Stretching zero-point energy of propargyl thiocyanate

Consider the 8 bonds of propargyl thiocyanate (SMILES C#CCSC#N), with the dihedral C–C–S–C near 180°, leaving out all other motion: 1 is C–C (1.451 Å, a = 1.77 Å⁻¹); 2 is C–C (1.211 Å, a = 1.88 Å⁻¹); 3 is C–S (1.872 Å, a = 1.69 Å⁻¹); 4 is C–S (1.698 Å, a = 1.81 Å⁻¹); 5 is C–N (1.165 Å, a = 2.18 Å⁻¹); 6 and 7 are C–H (1.100 Å, a = 1.96 Å⁻¹); 8 is C–H (1.074 Å, a = 1.87 Å⁻¹). With Δrᵢ a bond's extension and aᵢ its Morse parameter, let xᵢ = aᵢΔrᵢ ∈ ℝ, pᵢ = −i∂/∂xᵢ and yᵢ = 1 − exp(−xᵢ). Wilson's kinetic matrix and B3LYP/def2-SVP force constants, rounded and without couplings under 0.4%, give symmetric matrices g and f. In cm⁻¹, H = p·gp + y·fy, with

p·gp = 8.8p₁² + 9.93p₂² + 5.52p₃² + 6.33p₄² + 12.4p₅² + 69.7(p₆² + p₇²) + 63.4p₈² − 9.3p₁p₂ − 2.7p₁p₃ − 3.6(p₁p₆ + p₁p₇) − 9.9p₂p₈ − 0.51p₃p₄ − 2.9(p₃p₆ + p₃p₇) − 11p₄p₅ − 3.5p₆p₇,
y·fy = 46000y₁² + 123000y₂² + 21900y₃² + 33300y₄² + 101000y₅² + 34700(y₆² + y₇²) + 46200y₈² + 2900y₁y₂ + 5400y₁y₃ + 360y₁y₄ + 1700(y₁y₆ + y₁y₇) − 1500y₂y₃ − 1400y₂y₈ + 2200y₃y₄ − 910y₃y₅ + 930(y₃y₆ + y₃y₇) + 5200y₄y₅ + 440y₆y₇.

Bound its lowest eigenvalue E. All claims are about this model, not about experiment.

Bounds, including any figure marked "at least", are rounded outwards (lower ones down, upper ones up); within lower bounds, ε and d·η/2 are rounded up, and the bonds' energies down. The percentages below come from the printed numbers.

Uncoupled, each bond would be a Morse oscillator with energy √(gᵢᵢfᵢᵢ) − gᵢᵢ/4, in all 634.039 + 1102.683 + 346.310 + 457.535 + 1116.007 + 2·1537.757 + 1695.606 = 8427.694. Since |2gᵢⱼpᵢpⱼ| ≤ ε(gᵢᵢpᵢ² + gⱼⱼpⱼ²) for ε = |gᵢⱼ|/√(gᵢᵢgⱼⱼ), and likewise for f, paying for the cross terms leaves the shares (0.162, 0.304, 0.614, 0.335, 0.379, 0.827, 0.827, 0.802) of the gᵢᵢ and (0.845, 0.955, 0.814, 0.909, 0.945, 0.954, 0.954, 0.99) of the fᵢᵢ. So E ≥ 235.04 + 594.72 + 244.95 + 252.82 + 668.56 + 2·1366.95 + 1512.29 = 6242.28, and with one quantum in bond 1 the next level is at least 6710.23.

Completing a square with any vector field F(x) gives p·gp ≥ div F − F·g⁻¹F. Take F = N(y − η) for a matrix N with diagonal d, so that div F = Σdᵢ(1 − yᵢ), and put η = f⁻¹d/2. What remains is a quadratic form, and

E ≥ tr N − d·η/2 whenever f − Nᵀg⁻¹N ⪰ 0.

For N = diag(306.5, 643.4, 233.9, 222.9, 792.5, 1457.6, 1457.6, 1529.9) that matrix has the pivots 30500, 56600, 10900, 20500, 3220, 3100, 2230, 9.31, and E ≥ 6644.3 − 46.52. The choice N = √(gf) makes the matrix vanish. Its trace is half the sum of the harmonic frequencies 664.6, 703.3, 1039.3, 2240.5, 2290.0, 3079.1, 3139.2, 3475.6, which before their rounding is at least 8315.83. It has d = (590.86, 1075.59, 338.54, 399.84, 1096.23, 1554.13, 1554.13, 1706.52) and η = (0.00508, 0.00446, 0.00616, 0.00536, 0.00532, 0.0220, 0.0220, 0.0185), whose unrounded values give d·η/2 ≤ 59.01.

From above, take the product of exp(−bᵢ(1 − mᵢ)xᵢ + bᵢyᵢ), with b = (72.3, 111.3, 62.99, 72.53, 90.25, 22.31, 22.31, 26.99) and means ⟨y⟩ = m = (0.00556, 0.00457, 0.00627, 0.00623, 0.00541, 0.022, 0.022, 0.0186). Its energy is 4184.31 (kinetic) + 4184.88 (variances) + 59.90 (m·fm). Ritz's method multiplies it by polynomials in y. Each distance below is to the best opposite bound, 8256.82 or 8257.37, relative to the anharmonic correction 59.01.

method | bound | distance | time
N diagonal | ≥ 6597.78 | 2810% | 30 ms
N on bonds that meet (28 entries) | ≥ 8209.8 | 81% | 60 ms
N full (64 entries) | ≥ 8256.82 | 0.93% | 30 ms
degree 0 (1 function) | ≤ 8429.1 | 292% | 50 ms
degree 2 (45 functions) | ≤ 8273.1 | 28% | 60 ms
degree 4 (495 functions) | ≤ 8258.7 | 3.2% | 80 ms
degree 6 (3003 functions) | ≤ 8257.37 | 0.93% | 200 ms

Temple's inequality cannot start, since 6710.23 is 1550 below the trial energy. So 8256.82 ≤ E ≤ 8257.37 for propargyl thiocyanate, and the uncoupled value is too high by at least 170.

Forcing some entries of N to zero, and maximizing its trace again, shows what the 5 kinds of pair with the largest |NᵢⱼNⱼᵢ| are worth; the loss is the fall in the lower bound. Couplings are relative to the geometric mean of the diagonal, and the correlation of the y's is the Ritz state's.

pairs | bonds | in g | in f | correlation | loss
(1,2) | C–C, C–C | −0.497 | 0.019 | −0.270 | 420
(4,5) | C–S, C–N | −0.621 | 0.045 | −0.333 | 460
(2,8) | C–C, C–H | −0.197 | −0.009 | −0.095 | 260
(1,3) | C–C, C–S | −0.194 | 0.085 | −0.146 | 50
(1,6) (1,7) | C–C, C–H | −0.073 | 0.021 | −0.044 | 46

For other masses, recalculate the full N, and the Ritz value at degree 6 with b and m adapted to the new g. A deuteron on bond 6 makes g₆₆ = 37.6 and 7849.32 ≤ E ≤ 7849.88. A deuteron on bond 8 makes g₈₈ = 34.18 and 7799.47 ≤ E ≤ 7800.06. In this model deuterium therefore prefers bond 8 (C–H), by at least 49 cm⁻¹.

Gaps and ratios use the printed bounds unless stated. Intermediate decimals and uncertified values are each rounded from full precision. The final lower bound is that of the full N, kept to eight decimals.